Temple's bound for an excited level of H₄³⁺ as an evenly spaced chain

Nuclei 1–4, each of charge 1, are fixed on the z axis at 0, 3, 6 and 9. An electron in ℝ³, at distances r₁, …, r₄ from them, has H = −½Δ − 1/r₁ − 1/r₂ − 1/r₃ − 1/r₄ in atomic units. We enclose the lowest level E of symmetry σu from a trial function's mean ⟨H⟩ and variance σ².

Bounds are rounded outwards (lower ones down, upper ones up), and gaps come from the printed numbers. Each basis's ⟨H⟩ and Eckart's numerator are rounded up, and ρ and Eckart's denominator down.

The point group D∞h makes the sites within {1,4} and {2,3} equivalent. The distances, which the sums use unrounded, are
site | to 1 | to 2 | to 3 | to 4 | others' charge/distance, summed
1 | 0 | 3 | 6 | 9 | 0.611
2 | 3 | 0 | 3 | 6 | 0.833

All trial functions below have E's symmetry. If ρ is at most the next level of that symmetry, then ⟨(H−E)(H−ρ)⟩ ≥ 0, so E ≥ ⟨H⟩ − σ²/(ρ − ⟨H⟩) once ⟨H⟩ < ρ. Birman–Schwinger with N Sturmian shells on each of the 4 sites and a bounded tail certifies these floors under the first three such levels:
N | lowest | second | third | time
2 | −2.02 | −1.97 | −1.23 | 10 ms
4 | −1.44 | −1.30 | −0.746 | 10 ms
6 | −1.32 | −1.12 | −0.612 | 20 ms
8 | −1.29 | −1.06 | −0.576 | 20 ms
12 | −1.27 | −1.02 | −0.558 | 50 ms
20 | −1.264 | −1.006 | −0.5520 | 0.2 s
So take ρ = −1.01.

As a first trial function u, add up
5e^(−0.6rᵢ²) + 3e^(−4rᵢ²) for i = 1, and its negative for i = 4;
4e^(−0.12rᵢ²) + 10e^(−0.6rᵢ²) + 6e^(−4rᵢ²) for i = 2, and its negative for i = 3.
With T = −½Δ and V = T − H, normalized u has ⟨T⟩ = 0.635, ⟨V⟩ = 1.879, ‖Tu‖² = 1.218, 2⟨Tu,Vu⟩ = 3.996 and ⟨V²⟩ = 4.603. So ⟨H⟩ is in [−1.245, −1.244] and σ² = ‖Hu‖² − ⟨H⟩² ≈ 1.218 − 3.996 + 4.603 − 1.548, from unrounded integrals, is at most 0.277, which gives E ≥ −1.245 − 0.277/0.234 ≥ −2.43.

Now give each site Gaussians with exponents 0.012×2.5ʲ, j = 0–32 for s, 0–16 for p, 0–7 for d and 2–5 for f, and keep their combinations of that symmetry; the interval integrals take 4.2 s. Temple uses the Ritz vector, and Lehmann's bound is Temple's maximized over the basis, which grows in j or in angular momentum, whichever gives the smaller σ². The split is the percentage of σ² within 0.1 of a site, from 0.1 to 1, and beyond 1 (uncertified).
basis | size | ⟨H⟩ | σ² ≤ | split | Temple | Lehmann | its gap/(−E)
s, j≤4 | 10 | −1.213 | 0.325 | 36/54/10 | −2.82 | −2.52 | 104%
s, j≤7 | 16 | −1.254 | 0.204 | 83/14/3 | −2.10 | −1.91 | 52%
s, j≤11 | 24 | −1.255 | 0.0463 | 81/6/13 | −1.45 | −1.44 | 15%
s, j≤16 | 34 | −1.2552 | 0.0125 | 32/18/50 | −1.307 | −1.301 | 3.6%
sp, j≤16 | 68 | −1.2617 | 0.00478 | 81/5/14 | −1.281 | −1.280 | 1.5%
sp, j≤21 | 78 | −1.26179 | 0.00139 | 34/18/48 | −1.2674 | −1.2663 | 0.36%
spd, j≤21 | 94 | −1.26201 | 0.000445 | 89/3/8 | −1.2638 | −1.2637 | 0.13%
spd, j≤26 | 104 | −1.262014 | 8.93×10⁻⁵ | 47/12/41 | −1.26237 | −1.26233 | 0.025%
spdf, j≤26 | 112 | −1.262020 | 5.01×10⁻⁵ | 80/5/15 | −1.26222 | −1.26221 | 0.015%
spdf, j≤32 | 124 | −1.2620205 | 1.31×10⁻⁵ | 24/19/57 | −1.262073 | −1.262062 | 0.0033%
In the last row Temple's bound is 1.31×10⁻⁵/0.252 ≈ 5.2×10⁻⁵ under ⟨H⟩, and beats the Sturmian floor −1.264.

Raising the top exponent from 2.7×10⁶ to 2.7×10⁸ divides σ² by 5.0 and lifts Temple's bound by 0.0014, while the unrounded ⟨H⟩ moves by less than 10⁻⁹. A missing cusp costs variance in proportion to (charge × ψ)² at the site. The best ψ has |ψ| = 0.21 at {1,4} and |ψ| = 0.37 at {2,3}, which, counting every site, predicts shares of 24% and 76%; within 0.1 of the sites, the row spd, j≤21 has 24% and 76%.

Leaving out some of the 124 functions moves the two unrounded bounds as follows:
left out | ⟨H⟩ rises by | Lehmann falls by
j>11 | 4.9×10⁻⁶ | 0.13
exponents up to 0.03 | 7.0×10⁻⁸ | 1.2×10⁻⁶
p | 0.00047 | 0.0062
d | 2.0×10⁻⁵ | 0.00044
f | 5.8×10⁻⁶ | 0.00012
those on {1,4} | 0.016 | 0.0092
those on {2,3} | 0.071 | 0.034

The second level's floor from N = 4, −1.30, is under E itself and can't serve as ρ. With ρ = −1.12 from N = 6, Temple's last gap would be 9.2×10⁻⁵ in place of 5.2×10⁻⁵. Lehmann's method with two levels under ρ = −0.552 gives E ≥ −1.262035. Its floor for the second level of this symmetry, with the second Ritz value, puts that level in [−1.002004, −1.001988], which is [0.260016, 0.260047] above E. By Eckart's inequality, at most (⟨H⟩ − E)/(ρ − E) ≤ 1.5×10⁻⁵/0.252 ≤ 6.0×10⁻⁵ of the last Ritz vector's squared norm lies outside the true state. Altogether −1.262035 ≤ E ≤ −1.2620205.